Sharing the field among bonds: the XYZ model in a field on two triangles that share a side

Each site has a spin ½ with Pauli matrices X, Y, Z, and a string is a product of these. Enclose the lowest eigenvalue E₀ of
  (a) H = −5X₁X₂ − Y₁Y₂ − 5X₁X₃ − Y₁Y₃ − 5X₂X₃ − Y₂Y₃ − 5X₂X₄ − Y₂Y₄ − 5X₃X₄ − Y₃Y₄ − 8Z₁ − 4Z₂ − 4Z₃ − 8Z₄
  (b) H = −5X₁X₂ − 2Y₁Y₂ − 5X₁X₃ − 2Y₁Y₃ − 3X₂X₃ − Y₂Y₃ − 5X₂X₄ − 2Y₂Y₄ − 5X₃X₄ − 2Y₃Y₄ − 8Z₁ − 2Z₂ − 2Z₃ − 8Z₄
  (c) H = −5X₁X₂ − 2Y₁Y₂ − Z₁Z₂ − 5X₁X₃ − 2Y₁Y₃ − Z₁Z₃ − 8X₂X₃ − 2Y₂Y₃ − 5X₂X₄ − 2Y₂Y₄ − Z₂Z₄ − 5X₃X₄ − 2Y₃Y₄ − Z₃Z₄ − 4Z₁ − 8Z₂ − 8Z₃ − 4Z₄

Bounds are rounded outwards (lower ones down, upper ones up). Percentages come from the rounded numbers as printed.

(a) Giving each term its own lowest eigenvalue, E₀ ≥ −54. On one bond, ZZ = q = ±1 is conserved, so YY = −qXX and the second Z is q times the first. That leaves two anticommuting strings, so xXX + yYY + zZZ with fields −b and −b′ has the lowest level qz − √((x − qy)² + (b + qb′)²), listed below for q = 1 and then −1. Each site's field may be divided among its bonds so as to raise the total. Split H into the left sides of
  −5X₁X₂ − Y₁Y₂ − (7/2)Z₁ − (3/2)Z₂ ≥ min(−√(4² + 5²), −√(6² + 2²)) = −√41
  −5X₁X₃ − Y₁Y₃ − (9/2)Z₁ − Z₃ ≥ min(−√(4² + (11/2)²), −√(6² + (7/2)²)) = −√193/2
  −5X₂X₃ − Y₂Y₃ − (3/2)Z₂ − (3/2)Z₃ ≥ min(−√(4² + 3²), −√(6² + 0²)) = −6
  −5X₂X₄ − Y₂Y₄ − Z₂ − (9/2)Z₄ ≥ −√193/2
  −5X₃X₄ − Y₃Y₄ − (3/2)Z₃ − (7/2)Z₄ ≥ −√41
So E₀ ≥ −6 − 2√41 − √193 ≥ −32.6987.

For an upper bound, start from the state with Z₁ = X₂X₃ = Y₂Y₃ = Z₄ = 1. With c = cos θ and s = sin θ, U = exp(iθG/2) has U†PU = cP + i·sPG if P anticommutes with G. Apply U in turn for
  G = X₂Y₄, c₁ = 3/5, s₁ = −4/5
  G = Y₁X₂, c₂ = 3/5, s₂ = −4/5
  G = Y₃X₄, c₃ = 24/25, s₃ = 7/25
  G = X₁Y₂, c₄ = 24/25, s₄ = 7/25
Only products of the fixed strings have nonzero means in the starting state, so ⟨X₁X₂⟩ = −s₂c₄ = 96/125, ⟨Y₁Y₂⟩ = c₂s₄ = 21/125, ⟨X₁X₃⟩ = −s₂c₃ = 96/125, ⟨Y₁Y₃⟩ = c₁s₄ = 21/125, ⟨X₂X₃⟩ = c₃c₄ = 576/625, ⟨Y₂Y₃⟩ = c₁c₂ = 9/25, ⟨X₂X₄⟩ = −s₁c₄ = 96/125, ⟨Y₂Y₄⟩ = c₂s₃ = 21/125, ⟨X₃X₄⟩ = −s₁c₃ = 96/125, ⟨Y₃Y₄⟩ = c₁s₃ = 21/125, ⟨Z₁⟩ = c₂c₄ = 72/125, ⟨Z₂⟩ = −s₂s₄ = 28/125, ⟨Z₃⟩ = −s₁s₃ = 28/125, ⟨Z₄⟩ = c₁c₃ = 72/125. This gives ⟨H⟩ = −5·(96/125) − 21/125 − 5·(96/125) − 21/125 − 5·(576/625) − 9/25 − 5·(96/125) − 21/125 − 5·(96/125) − 21/125 − 8·(72/125) − 4·(28/125) − 4·(28/125) − 8·(72/125) = −32.008.

Hence −32.6987 ≤ E₀ ≤ −32.008, a gap of 2.2% of the trial energy's depth below the spectrum's mean (at 0). Numerically (uncertified) E₀ ≈ −32.0721, so the lower bound has 91% of the slack.

(b) Term by term, E₀ ≥ −52. Split H into the left sides of
  −5X₁X₂ − 2Y₁Y₂ − 4Z₁ − 2Z₂ ≥ min(−√(3² + 6²), −√(7² + 2²)) = −√53
  −5X₁X₃ − 2Y₁Y₃ − 4Z₁ − 2Z₃ ≥ −√53
  −3X₂X₃ − Y₂Y₃ + (3/2)Z₂ + 2Z₃ ≥ min(−√(2² + (7/2)²), −√(4² + (1/2)²)) = −√65/2
  −5X₂X₄ − 2Y₂Y₄ − (3/2)Z₂ − (7/2)Z₄ ≥ min(−√(3² + 5²), −√(7² + 2²)) = −√53
  −5X₃X₄ − 2Y₃Y₄ − 2Z₃ − (9/2)Z₄ ≥ min(−√(3² + (13/2)²), −√(7² + (5/2)²)) = −√221/2
So E₀ ≥ −3√53 − √65/2 − √221/2 ≥ −33.3045.

For an upper bound, start from the state with Z₁ = X₂X₃ = Y₂Y₃ = Z₄ = 1. Apply U in turn for
  G = X₂Y₄, c₁ = 3/5, s₁ = −4/5
  G = Y₁X₂, c₂ = 3/5, s₂ = −4/5
  G = Y₃X₄, c₃ = 24/25, s₃ = 7/25
  G = X₁Y₂, c₄ = 24/25, s₄ = 7/25
Then ⟨X₁X₂⟩ = −s₂c₄ = 96/125, ⟨Y₁Y₂⟩ = c₂s₄ = 21/125, ⟨X₁X₃⟩ = −s₂c₃ = 96/125, ⟨Y₁Y₃⟩ = c₁s₄ = 21/125, ⟨X₂X₃⟩ = c₃c₄ = 576/625, ⟨Y₂Y₃⟩ = c₁c₂ = 9/25, ⟨X₂X₄⟩ = −s₁c₄ = 96/125, ⟨Y₂Y₄⟩ = c₂s₃ = 21/125, ⟨X₃X₄⟩ = −s₁c₃ = 96/125, ⟨Y₃Y₄⟩ = c₁s₃ = 21/125, ⟨Z₁⟩ = c₂c₄ = 72/125, ⟨Z₂⟩ = −s₂s₄ = 28/125, ⟨Z₃⟩ = −s₁s₃ = 28/125, ⟨Z₄⟩ = c₁c₃ = 72/125. This gives ⟨H⟩ = −5·(96/125) − 2·(21/125) − 5·(96/125) − 2·(21/125) − 3·(576/625) − 9/25 − 5·(96/125) − 2·(21/125) − 5·(96/125) − 2·(21/125) − 8·(72/125) − 2·(28/125) − 2·(28/125) − 8·(72/125) = −29.9408.

Hence −33.3045 ≤ E₀ ≤ −29.9408, a gap of 11% of the trial energy's depth below the spectrum's mean (at 0). Numerically E₀ ≈ −30.1045, so the lower bound has 95% of the slack.

(c) Term by term, E₀ ≥ −66. Split H into the left sides of
  −5X₁X₂ − 2Y₁Y₂ − Z₁Z₂ − 2Z₁ − 2Z₂ ≥ min(−1 − √(3² + 4²), 1 − √(7² + 0²)) = −6
  −5X₁X₃ − 2Y₁Y₃ − Z₁Z₃ − 2Z₁ − 2Z₃ ≥ −6
  −8X₂X₃ − 2Y₂Y₃ − 4Z₂ − 4Z₃ ≥ min(−√(6² + 8²), −√(10² + 0²)) = −10
  −5X₂X₄ − 2Y₂Y₄ − Z₂Z₄ − 2Z₂ − 2Z₄ ≥ −6
  −5X₃X₄ − 2Y₃Y₄ − Z₃Z₄ − 2Z₃ − 2Z₄ ≥ −6
So E₀ ≥ −34.

Both values of q tie on every bond, as these fields are tuned to make a product state exact. With ⟨Z⟩ = 1/2 and ⟨X⟩ = √3/2 on every site, ⟨H⟩ = −28·(3/4) − 4·(1/4) − 24·(1/2) = −34. The bounds meet, so E₀ = −34.